Three Coulomb attractions of strengths 1, 6 and 1 between masses 2, 3 and 12

In the 3D continuum (ħ = 1), three particles with masses 2, 3 and 12 have
H = p₁²/4 + p₂²/6 + p₃²/24 − 1/r₁₂ − 6/r₁₃ − 1/r₂₃.
E is the bottom of the spectrum at zero total momentum.

Final and intermediate bounds are rounded outwards (lower ones down, upper ones up), with their coefficients rounded in the safe direction and the minima after the result to the nearest. Gaps come from the printed bounds.

1. Pairs. If the momentum k is conjugate to a separation r, then ak² − g/r is a hydrogen atom, so at least −g²/(4a). A sum of such terms is at least the sum of their minima. If each particle splits its kinetic energy equally among its pairs, they get a = 5/24, 7/48, 5/48, and E ≥ −(1/(5/24) + 36/(7/48) + 1/(5/48))/4 = −2286/35 ≥ −65.32.

2. Pairs at zero total momentum. Each of these momenta is conjugate to its pair's separation, and is squared using p₁ + p₂ + p₃ = 0:
k₁₂ = p₁/6 − 5p₂/6, k₁₂² = p₁²/6 + 5p₂²/6 − 5p₃²/36
k₁₃ = 0.8p₁ − p₃/5, k₁₃² = 0.8p₁² − 0.16p₂² + p₃²/5
k₂₃ = p₂, k₂₃² = p₂²
The kinetic energy is at least 3k₁₂²/26 + 15k₁₃²/52 + 7k₂₃²/60, term by term:
p₁²: (1/6)(3/26) + 0.8·(15/52) = 1/4
p₂²: (5/6)(3/26) − 0.16·(15/52) + 7/60 = 1/6
p₃²: −(5/36)(3/26) + 0.2·(15/52) = 1/24
So E ≥ −(1/(3/26) + 36/(15/52) + 1/(7/60))/4 = −7457/210 ≥ −35.51.

3. Local energy. The positive ψ = exp(−1.2r₁₂ − 72r₁₃/7 − 2.4r₂₃) cancels every 1/r, and by Barta's inequality E is at least the least value of
Hψ/ψ = −0.6 − 216/7 − 1.2 − (216/35)·cos θ₁ − 0.96·cos θ₂ − (72/35)·cos θ₃,
where θᵢ is the triangle's angle at i. With unit vectors eᵢ along the opposite sides, taken round the triangle, Σ wᵢ cos θᵢ = w₁w₂w₃(Σ 1/wᵢ² − |Σ eᵢ/wᵢ|²)/2. Here that vector's length is at least 25/24 − 35/216 − 35/72 ≥ 0, so the cosine terms are largest on a line with particle 2 in the middle, where they give 216/35 + 72/35 − 0.96 = 1272/175. So E ≥ −39.93.

4. A trial state. Any state's mean energy bounds E from above. Put r₁₂ = x + y, r₁₃ = x + z, r₂₃ = y + z, with volume r₁₂r₁₃r₂₃ dx dy dz. For the weight exp(−αx − βy − γz), let Π = αβγ. In units of 1/Π³, the overlap (the integral of 1) is 2(α + β + γ)(αβ + αγ + βγ) − 4Π, and the integral of 1/r₁₂ is 2α²β² + (α + β + γ)Π. By parts, ψ = e^(−F) has ⟨p²⟩ = ⟨∇²F⟩/2. Take ψ = exp(−r₁₂/2 − 9r₁₃/2 − 3r₂₃/2).
ψ² has (α, β, γ) = (10, 4, 12), Π = 480 and overlap 2·26·208 − 4·480 = 8896. 1/r₁₂ gives 2·40² + 12480 = 15680, 1/r₁₃ gives 2·120² + 12480 = 41280 and 1/r₂₃ gives 2·48² + 12480 = 17088.
Then p₁² gives (1/2)·15680 + (9/2)·41280 = 193600, p₂² gives (1/2)·15680 + (3/2)·17088 = 33472 and p₃² gives (9/2)·41280 + (3/2)·17088 = 211392. The kinetic energy is (1/4)·193600 + (1/6)·33472 + (1/24)·211392 = 188360/3 and the net attraction is 15680 + 6·41280 + 17088 = 280448.
Multiplying the exponents by λ gives ⟨H⟩ ≤ 7.0579λ² − 31.525λ. At λ ≈ 2.233, E ≤ −31.525²/(4·7.0579) ≤ −35.20.

Result: −35.51 ≤ E ≤ −35.20. Relative to the trial state's total binding, 35.20, the gaps are 85.6% (equal shares), 0.88% (tuned shares) and 13.4% (local energy). A large basis gives −35.24 (uncertified), 0.27 above the lower bound and 0.04 below the upper.

In the trial state at λ = 2.233, ⟨p₁²⟩ ≈ 108.51, ⟨p₂²⟩ ≈ 18.761 and ⟨p₃²⟩ ≈ 118.49. The pair terms of step 2 then average:
12: (3/26)·17.262 − 3.9359 ≈ −1.94, against the minimum −2.17
13: (15/52)·107.50 − 6·10.362 ≈ −31.16, against the minimum −31.20
23: (7/60)·18.761 − 4.2893 ≈ −2.10, against the minimum −2.14

Second case. Three particles with masses 2, 3 and 12 have
H = p₁²/4 + p₂²/6 + p₃²/24 − 1/r₁₂ − 6/r₁₃ − 2/r₂₃.

1. Pairs. If each particle splits its kinetic energy equally among its pairs, they get a = 5/24, 7/48, 5/48, and E ≥ −(1/(5/24) + 36/(7/48) + 4/(5/48))/4 = −2538/35 ≥ −72.52.

2. Pairs at zero total momentum.
k₁₂ = p₁/4 − 3p₂/4, k₁₂² = p₁²/4 + 3p₂²/4 − 3p₃²/16
k₁₃ = 5p₁/6 − p₃/6, k₁₃² = 5p₁²/6 − 5p₂²/36 + p₃²/6
k₂₃ = 0.93p₂ − 0.07p₃, k₂₃² = −0.0651p₁² + 0.93p₂² + 0.07p₃²
The kinetic energy is at least 0.0877k₁₂² + 0.285k₁₃² + 0.151k₂₃², term by term:
p₁²: (1/4)·0.0877 + (5/6)·0.285 − 0.0651·0.151 ≤ 1/4
p₂²: (3/4)·0.0877 − (5/36)·0.285 + 0.93·0.151 ≤ 1/6
p₃²: −(3/16)·0.0877 + (1/6)·0.285 + 0.07·0.151 ≤ 1/24
So E ≥ −(1/0.0877 + 36/0.285 + 4/0.151)/4 ≥ −41.06.

3. Local energy. The positive ψ = exp(−1.2r₁₂ − 72r₁₃/7 − 4.8r₂₃) cancels every 1/r, and by Barta's inequality E is at least the least value of
Hψ/ψ = −0.6 − 216/7 − 4.8 − (216/35)·cos θ₁ − 1.92·cos θ₂ − (144/35)·cos θ₃,
where θᵢ is the triangle's angle at i. With unit vectors eᵢ along the opposite sides, taken round the triangle, Σ wᵢ cos θᵢ = w₁w₂w₃(Σ 1/wᵢ² − |Σ eᵢ/wᵢ|²)/2. Here that vector's length is at least 25/48 − 35/216 − 35/144 ≥ 0, so the cosine terms are largest on a line with particle 2 in the middle, where they give 216/35 + 144/35 − 1.92 = 1464/175. So E ≥ −44.63.

4. A trial state. Take ψ = exp(−r₁₂/2 − 4r₁₃ − 2r₂₃).
ψ² has (α, β, γ) = (9, 5, 12), Π = 540 and overlap 2·26·213 − 4·540 = 8916. 1/r₁₂ gives 2·45² + 14040 = 18090, 1/r₁₃ gives 2·108² + 14040 = 37368 and 1/r₂₃ gives 2·60² + 14040 = 21240.
Then p₁² gives (1/2)·18090 + 4·37368 = 158517, p₂² gives (1/2)·18090 + 2·21240 = 51525 and p₃² gives 4·37368 + 2·21240 = 191952. The kinetic energy is (1/4)·158517 + (1/6)·51525 + (1/24)·191952 = 224859/4 and the net attraction is 18090 + 6·37368 + 2·21240 = 284778.
Multiplying the exponents by λ gives ⟨H⟩ ≤ 6.3050λ² − 31.940λ. At λ ≈ 2.533, E ≤ −31.940²/(4·6.3050) ≤ −40.45.

Result: −41.06 ≤ E ≤ −40.45. Relative to the trial state's total binding, 40.45, the gaps are 79.3% (equal shares), 1.5% (tuned shares) and 10.3% (local energy). A large basis gives −40.49 (uncertified).

In the trial state at λ = 2.533, ⟨p₁²⟩ ≈ 114.07, ⟨p₂²⟩ ≈ 37.078 and ⟨p₃²⟩ ≈ 138.13. The pair terms of step 2 then average:
12: 0.0877·30.427 − 5.1393 ≈ −2.47, against the minimum −2.85
13: 0.285·112.93 − 6·10.616 ≈ −31.51, against the minimum −31.58
23: 0.151·36.726 − 2·6.0342 ≈ −6.52, against the minimum −6.62

Third case. Three particles with masses 2, 3 and 12 have
H = p₁²/4 + p₂²/6 + p₃²/24 − 2/r₁₂ − 1/r₁₃ − 3/r₂₃.

1. Pairs. If each particle splits its kinetic energy equally among its pairs, they get a = 5/24, 7/48, 5/48, and E ≥ −(4/(5/24) + 1/(7/48) + 9/(5/48))/4 = −984/35 ≥ −28.12.

2. Pairs at zero total momentum.
k₁₂ = 0.8p₁ − p₂/5, k₁₂² = 0.8p₁² + p₂²/5 − 0.16p₃²
k₁₃ = 0.9p₁ − p₃/10, k₁₃² = 0.9p₁² − 0.09p₂² + p₃²/10
k₂₃ = 2p₂/3 − p₃/3, k₂₃² = −2p₁²/9 + 2p₂²/3 + p₃²/3
The kinetic energy is at least 0.23k₁₂² + 0.121k₁₃² + 0.197k₂₃², term by term:
p₁²: 0.8·0.23 + 0.9·0.121 − (2/9)·0.197 ≤ 1/4
p₂²: 0.2·0.23 − 0.09·0.121 + (2/3)·0.197 ≤ 1/6
p₃²: −0.16·0.23 + 0.1·0.121 + (1/3)·0.197 ≤ 1/24
So E ≥ −(4/0.23 + 1/0.121 + 9/0.197)/4 ≥ −17.84.

3. Local energy. The positive ψ = exp(−2.4r₁₂ − 12r₁₃/7 − 7.2r₂₃) cancels every 1/r, and by Barta's inequality E is at least the least value of
Hψ/ψ = −2.4 − 6/7 − 10.8 − (72/35)·cos θ₁ − 5.76·cos θ₂ − (36/35)·cos θ₃,
where θᵢ is the triangle's angle at i. With unit vectors eᵢ along the opposite sides, taken round the triangle, Σ wᵢ cos θᵢ = w₁w₂w₃(Σ 1/wᵢ² − |Σ eᵢ/wᵢ|²)/2. Here that vector's length is at least 35/36 − 25/144 − 35/72 ≥ 0, so the cosine terms are largest on a line with particle 3 in the middle, where they give 5.76 + 72/35 − 36/35 = 1188/175. So E ≥ −20.85.

4. A trial state. Take ψ = exp(−r₁₂ − 3r₁₃/2 − 4r₂₃).
ψ² has (α, β, γ) = (5, 10, 11), Π = 550 and overlap 2·26·215 − 4·550 = 8980. 1/r₁₂ gives 2·50² + 14300 = 19300, 1/r₁₃ gives 2·55² + 14300 = 20350 and 1/r₂₃ gives 2·110² + 14300 = 38500.
Then p₁² gives 19300 + (3/2)·20350 = 49825, p₂² gives 19300 + 4·38500 = 173300 and p₃² gives (3/2)·20350 + 4·38500 = 184525. The kinetic energy is (1/4)·49825 + (1/6)·173300 + (1/24)·184525 = 392225/8 and the net attraction is 2·19300 + 20350 + 3·38500 = 174450.
Multiplying the exponents by λ gives ⟨H⟩ ≤ 5.4598λ² − 19.426λ. At λ ≈ 1.779, E ≤ −19.426²/(4·5.4598) ≤ −17.27.

Result: −17.84 ≤ E ≤ −17.27. Relative to the trial state's total binding, 17.27, the gaps are 62.8% (equal shares), 3.3% (tuned shares) and 20.7% (local energy). A large basis gives −17.33 (uncertified).

Since ⟨k²⟩ ≥ ⟨1/r⟩², step 2 also shows that the true ground state has Σ a(⟨1/r⟩ − g/(2a))² ≤ 17.84 − 17.27 = 0.57. Hence
⟨1/r₁₂⟩ lies within √(0.57/0.23) of 2/(2·0.23), so between 2.77 and 5.93; the trial state has 3.82.
⟨1/r₁₃⟩ lies within √(0.57/0.121) of 1/(2·0.121), so between 1.96 and 6.31; the trial state has 4.03.
⟨1/r₂₃⟩ lies within √(0.57/0.197) of 3/(2·0.197), so between 5.91 and 9.32; the trial state has 7.63.